# A lower bound for every wave function made of electron pairs in fixed orbitals: one C–N π bond and one O–H σ bond of cyanic acid with its C–O–H angle at 155°

Cyanic acid (CHNO, SMILES OC#N), with its C–O–H angle set to 155°. Bond lengths in Å: C–N 1.14; O–H 0.96. We keep 4 electrons in 4 localized RHF/6-31G* orbitals, and freeze the other 18. Filled in the mean field: 1 = σ(O–H), 2 = π(C–N). Empty: 3 = π*(C–N), 4 = σ*(O–H). Only h_pp and the Coulomb and exchange integrals are kept, as no others matter below.

H = Σ h_pq E_pq + ½ Σ (pq|rs) (E_pq E_rs − δ_qr E_ps), where E_pq = a†_p↑ a_q↑ + a†_p↓ a_q↓. It is defined by these rounded integrals, in units of 10 millihartree, with h_pq = h_qp and (pq|rs) = (qp|rs) = (rs|pq). Any others are zero.
h11 = −247, h22 = −149, h33 = −112, h44 = −117
(11|11) = 86, (11|22) = 23, (11|33) = 28, (11|44) = 70, (22|22) = 55, (22|33) = 53, (22|44) = 20, (33|33) = 55, (33|44) = 24, (44|44) = 69
(13|13) = 1, (14|14) = 16, (23|23) = 15

Proved bounds are rounded outwards, the gaps between them come from the printed numbers, and a number after “at most” is rounded up. Means, estimates and other approximate numbers below are rounded one at a time, so a list of them can miss its exact total in the last digit, and one that shows as zero may just be small.

Let E be the lowest energy of 4 electrons among states in which each of these orbitals is either empty or doubly occupied (seniority zero). They include perfect pairing, the antisymmetrized geminal power and pair coupled cluster in these orbitals, so a lower bound on E limits the expectation value of H in any of those wave functions.

## Pairs as hard-core bosons

Let b_p = a_p↓ a_p↑ and N_p = b_p†b_p, which is 0 or 1. The b of different orbitals commute, and b_p b_p† = 1 − N_p. On these states
H = Σ_p (2 h_pp + (pp|pp)) N_p + Σ_{p<q} (4 (pp|qq) − 2 K_pq) N_p N_q + Σ_{p<q} K_pq (b_p†b_q + b_q†b_p),
with K_pq = (pq|pq). Count departures from the mean-field state Φ by x_i = 1 − N_i for its filled orbitals and x_a = N_a for its empty ones. Then the first two sums are
D = −559 + 316 x1 + 151 x2 + 123 x3 + 163 x4 + 92 x1x2 − 110 x1x3 − 248 x1x4 − 182 x2x3 − 80 x2x4 + 96 x3x4

## A trial state

Moving a pair from i to a raises D by some Δ. If that were the only excitation, it would have the amplitude −t, with t = K/(Δ/2 + √(Δ²/4 + K²)), and would lower the energy by K t. These are the main ones.

| i → a | K | Δ | t | K t |
| --- | --- | --- | --- | --- |
| 1 → 3 | 1 | 329 | 0.003 | 0.00 |
| 1 → 4 | 16 | 231 | 0.069 | 1.10 |
| 2 → 3 | 15 | 92 | 0.1589 | 2.38 |

Tuning the amplitudes numerically for the lowest energy gives
ψ = exp(−0.07 b4†b1 − 0.16 b3†b2) Φ.
Summing exactly over its 4 configurations gives ⟨x⟩ ≈ (0.005, 0.025, 0.025, 0.005). D has the mean −555.577 and the hops −6.909, both rounded up, so E ≤ −562.48.

## A nearly linear bound on D

The squares will need a positive multiple of each x, so first get rid of most of D's products. They are large, but they are nearly those of the square of the total charge. With y_i = −x_i and y_a = x_a, the sum Σ y is zero, so we may subtract (Σ λ_p y_p)(Σ y). That takes λ_p + λ_q from the coefficient of each y_p y_q, and λ_p from that of x_p, as x² = x. If every y_p y_q had the same coefficient, taking each λ to be half of it would remove them all. In general we tune the λ numerically for the best final bound, together with the bounds on the products that remain. That tuning allows the square of any combination of the b, or of the b†, and not only the simpler squares in the next section. Tuning the λ, with general squares and nothing rounded, reaches a lower bound of about −562.50 (computed, not proved). With
λ = (71, 22, 39, 58),
D = −559 + 245 x1 + 129 x2 + 84 x3 + 105 x4 − x1x2 − 119 x1x4 − 121 x2x3 − x3x4
Drop the positive products. Bound each negative one by its own x, using x_p (1 − x_q) ≥ 0:
−x1x2 ≥ −x1, −119 x1x4 ≥ −49 x1 − 70 x4, −121 x2x3 ≥ −71 x2 − 50 x3, −x3x4 ≥ −x4
That leaves
D ≥ −559 + 195 x1 + 58 x2 + 34 x3 + 34 x4

## Squares that vanish to first order

To first order in its amplitudes, a state like ψ is annihilated by B_i = b_i† + Σ_a t_ia b_a† and by B_a = b_a + Σ_i t_ia b_i. Subtract Σ z_p B_p†B_p from H. That removes the hop between i and a exactly if t_ia = K_ia/(z_i + z_a). The squares of the B also contain z_p x_p + r_p (1 − x_p), where r_p = Σ_q z_q t_pq², which we round up, and the r are what lowers the bound. A hop c between two filled or two empty orbitals becomes a square when |c| (x_p + x_q) is added, so that is taken from the x too. The z should be as large as all this allows. Subtracting μ Σ y trades the filled orbitals' coefficients against the empty ones'. The numerically tuned value μ = −12 leaves room for
z = (183.1, 47.1, 47.1, 46.8)
B1 = b1† + (1/230.2) b3† + (16/229.9) b4†
B2 = b2† + (15/94.2) b3†
B3 = b3 + (1/230.2) b1 + (15/94.2) b2
B4 = b4 + (16/229.9) b1

The squares' cross terms also change the hops between two filled or two empty orbitals, to c = K_pq − Σ_s z_s t_ps t_qs. The table below adds up their unrounded sizes for each orbital, and rounds up. The c are about
−0.03 for 1–2, −0.06 for 3–4

| orbital | coefficient of x, with μ | z | r | sizes of its leftover hops | what is left |
| --- | --- | --- | --- | --- | --- |
| 1 | 183 | 183.1 | 0.228 | 0.04 | 0.088 |
| 2 | 46 | 47.1 | 1.195 | 0.04 | 0.055 |
| 3 | 46 | 47.1 | 1.198 | 0.06 | 0.038 |
| 4 | 46 | 46.8 | 0.887 | 0.06 | 0.027 |

No leftover is negative. Hence E ≥ −559 − 0.228 − 1.195 − 1.198 − 0.887 = −562.508.

The lower bound is at most 0.03 below the upper bound. Evaluating each nonnegative part in ψ shows where that slack lies.

| part | slack |
| --- | --- |
| the squares for the filled orbitals | 0.00 |
| the squares for the empty orbitals | 0.00 |
| the squares for the leftover hops | 0.00 |
| the products that were dropped or bounded | 0.01 |
| the leftover terms in x, and rounding | 0.00 |
| rounding of the total and of the rows above | 0.02 |

## Testing a natural-orbital functional

Piris's functional PNOF7 prescribes the means of x_p x_q and b_p†b_q directly, without a wave function. Pair the orbitals as 1–4 and 2–3, and let φ_p = √(⟨x_p⟩(1 − ⟨x_p⟩)). The two orbitals of a pair are excited together, with ⟨b_i†b_a⟩ = −φ_i. Orbitals of different pairs are excited independently, and yet have ⟨b_p†b_q⟩ = −φ_p φ_q. With ⟨x⟩ = 0.005 and 0.025 for the pairs, which is near its minimum, and 0 for any other orbital, its energy is about −562.51. That is very close to the proved bound, so we draw no conclusion from it.

## Result

So, rounding outwards, −562.51 ≤ E ≤ −562.48 is proved for this Hamiltonian. The window is 0.03 wide (about 0.30 millihartree), against the 3.48 by which the upper bound lies below the mean-field determinant. Diagonalizing in floating point gives E ≈ −562.49, which isn't part of the proof.

# The same method for two N–N σ bonds of the molecule NN1CN1

The molecule CH₅N₃ (SMILES NN1CN1, with its heavy atoms numbered from the left). Bond lengths in Å: N1–N2 1.39; N2–N4 1.46. We keep 4 electrons in 4 delocalized RHF/6-31G orbitals, named by their main parts, and freeze the other 28. Filled in the mean field: 1 = σ(N1–N2) + σ(N2–N4), 2 = σ(N1–N2) − σ(N2–N4). Empty: 3 = σ*(N2–N4), 4 = σ*(N1–N2). Only h_pp and the Coulomb and exchange integrals are kept, as no others matter below.

H = Σ h_pq E_pq + ½ Σ (pq|rs) (E_pq E_rs − δ_qr E_ps), where E_pq = a†_p↑ a_q↑ + a†_p↓ a_q↓. It is defined by these rounded integrals, in units of 10 millihartree, with h_pq = h_qp and (pq|rs) = (qp|rs) = (rs|pq). Any others are zero.
h11 = −263, h22 = −226, h33 = −159, h44 = −148
(11|11) = 69, (11|22) = 53, (11|33) = 54, (11|44) = 63, (22|22) = 57, (22|33) = 57, (22|44) = 51, (33|33) = 63, (33|44) = 49, (44|44) = 69
(12|12) = 12, (13|13) = 9, (14|14) = 11, (23|23) = 13, (24|24) = 9, (34|34) = 5

Let E be the lowest energy of 4 electrons among states in which each of these orbitals is either empty or doubly occupied (seniority zero).

## Pairs as hard-core bosons

On these states
H = Σ_p (2 h_pp + (pp|pp)) N_p + Σ_{p<q} (4 (pp|qq) − 2 K_pq) N_p N_q + Σ_{p<q} K_pq (b_p†b_q + b_q†b_p),
with K_pq = (pq|pq). Count departures from the mean-field state Φ by x_i = 1 − N_i for its filled orbitals and x_a = N_a for its empty ones. Then the first two sums are
D = −664 + 269 x1 + 207 x2 + 145 x3 + 189 x4 + 188 x1x2 − 198 x1x3 − 230 x1x4 − 202 x2x3 − 186 x2x4 + 186 x3x4

## A trial state

| i → a | K | Δ | t | K t |
| --- | --- | --- | --- | --- |
| 1 → 3 | 9 | 216 | 0.0416 | 0.37 |
| 1 → 4 | 11 | 228 | 0.048 | 0.53 |
| 2 → 3 | 13 | 150 | 0.086 | 1.12 |
| 2 → 4 | 9 | 210 | 0.043 | 0.39 |

Tuning the amplitudes numerically for the lowest energy gives
ψ = exp(−0.04 b3†b1 − 0.05 b4†b1 − 0.08 b3†b2 − 0.04 b4†b2) Φ.
Summing exactly over its 6 configurations gives ⟨x⟩ ≈ (0.004, 0.008, 0.008, 0.004). D has the mean −661.80 and the hops −4.41, both rounded up, so E ≤ −666.21.

## A nearly linear bound on D

With y_i = −x_i and y_a = x_a, the sum Σ y is zero, so we may subtract (Σ λ_p y_p)(Σ y). Tuning the λ, with general squares and nothing rounded, reaches a lower bound of about −666.35 (computed, not proved). With
λ = (107, 87, 91, 99),
D = −664 + 162 x1 + 120 x2 + 54 x3 + 90 x4 − 6 x1x2 − 24 x1x4 − 24 x2x3 − 4 x3x4
Drop the positive products. Bound each negative one by its own x, using x_p (1 − x_q) ≥ 0:
−6 x1x2 ≥ −6 x1, −24 x1x4 ≥ −15 x1 − 9 x4, −24 x2x3 ≥ −9 x2 − 15 x3, −4 x3x4 ≥ −4 x4
That leaves
D ≥ −664 + 141 x1 + 111 x2 + 39 x3 + 77 x4

## Squares that vanish to first order

Subtract Σ z_p B_p†B_p from H. That removes the hop between i and a exactly if t_ia = K_ia/(z_i + z_a). The numerically tuned value μ = −33 leaves room for
z = (97.1, 67.5, 68.5, 106)
B1 = b1† + (9/165.6) b3† + (11/203.1) b4†
B2 = b2† + (13/136) b3† + (9/173.5) b4†
B3 = b3 + (9/165.6) b1 + (13/136) b2
B4 = b4 + (11/203.1) b1 + (9/173.5) b2

The squares' cross terms also change the hops between two filled or two empty orbitals, to c = K_pq − Σ_s z_s t_ps t_qs. The table below adds up their unrounded sizes for each orbital, and rounds up. The c are about
11.35 for 1–2, 4.38 for 3–4

| orbital | coefficient of x, with μ | z | r | sizes of its leftover hops | what is left |
| --- | --- | --- | --- | --- | --- |
| 1 | 108 | 97.1 | 0.514 | 11.35 | 0.064 |
| 2 | 78 | 67.5 | 0.912 | 11.35 | 0.062 |
| 3 | 72 | 68.5 | 0.904 | 4.38 | 0.024 |
| 4 | 110 | 106 | 0.467 | 4.38 | 0.087 |

No leftover is negative. Hence E ≥ −664 − 0.514 − 0.912 − 0.904 − 0.467 = −666.797.

The lower bound is at most 0.59 below the upper bound.

| part | slack |
| --- | --- |
| the squares for the filled orbitals | 0.05 |
| the squares for the empty orbitals | 0.05 |
| the squares for the leftover hops | 0.35 |
| the products that were dropped or bounded | 0.12 |
| the leftover terms in x, and rounding | 0.00 |
| rounding of the total and of the rows above | 0.02 |

## Putting the other hops to work

A hop K between two filled or two empty orbitals was paid for by the plain square of b_p + b_q or its adjoint, which doesn't vanish on ψ. Use the square of B_p + B_q instead. It pays for part of the main hops as well, and should win back up to about K Σ_s (t_ps + t_qs)².

| hop | K | estimated gain |
| --- | --- | --- |
| 1–2 | 12 | 0.40 |
| 3–4 | 5 | 0.17 |

Do this for 1–2 and 3–4. So subtract Σ Z_pq B_p†B_q, where the matrix Z has z on its diagonal and these K off it, and is positive definite. The amplitudes must now solve Σ_j Z_ij t_ja + Σ_b t_ib Z_ba = K_ia, and r_p = Σ t_pq Z_qs t_sp. With μ = −36, take
z = (104.8, 75.1, 75.2, 112.8)
B1 = b1† + 0.0432 b3† + 0.0472 b4†
B2 = b2† + 0.0816 b3† + 0.0427 b4†
B3 = b3 + 0.0432 b1 + 0.0816 b2
B4 = b4 + 0.0472 b1 + 0.0427 b2

The squares' cross terms also change the hops between two filled or two empty orbitals, to c = K_pq − Z_pq − Σ t_ps Z_su t_uq. The table below adds up their unrounded sizes for each orbital, and rounds up. The c are about
−0.52 for 1–2, −0.54 for 3–4

| orbital | coefficient of x, with μ | z | r | sizes of its leftover hops | what is left |
| --- | --- | --- | --- | --- | --- |
| 1 | 105 | 104.8 | 0.413 | 0.53 | 0.083 |
| 2 | 75 | 75.1 | 0.742 | 0.53 | 0.112 |
| 3 | 75 | 75.2 | 0.781 | 0.55 | 0.031 |
| 4 | 113 | 112.8 | 0.419 | 0.55 | 0.069 |

No leftover is negative. Rounding the amplitudes leaves hops between filled and empty orbitals whose sizes add up to at most 0.016. Hence E ≥ −664 − 0.413 − 0.742 − 0.781 − 0.419 − 0.016 = −666.371.

The lower bound is at most 0.17 below the upper bound.

| part | slack |
| --- | --- |
| the squares for the filled orbitals | 0.01 |
| the squares for the empty orbitals | 0.01 |
| the squares for the leftover hops | 0.00 |
| the products that were dropped or bounded | 0.12 |
| the leftover terms in x, and rounding | 0.02 |
| rounding of the total and of the rows above | 0.01 |

## Result

So, rounding outwards, −666.38 ≤ E ≤ −666.21 is proved for this Hamiltonian. The window is 0.17 wide (about 1.7 millihartree), against the 2.21 by which the upper bound lies below the mean-field determinant. Diagonalizing in floating point gives E ≈ −666.23, which isn't part of the proof.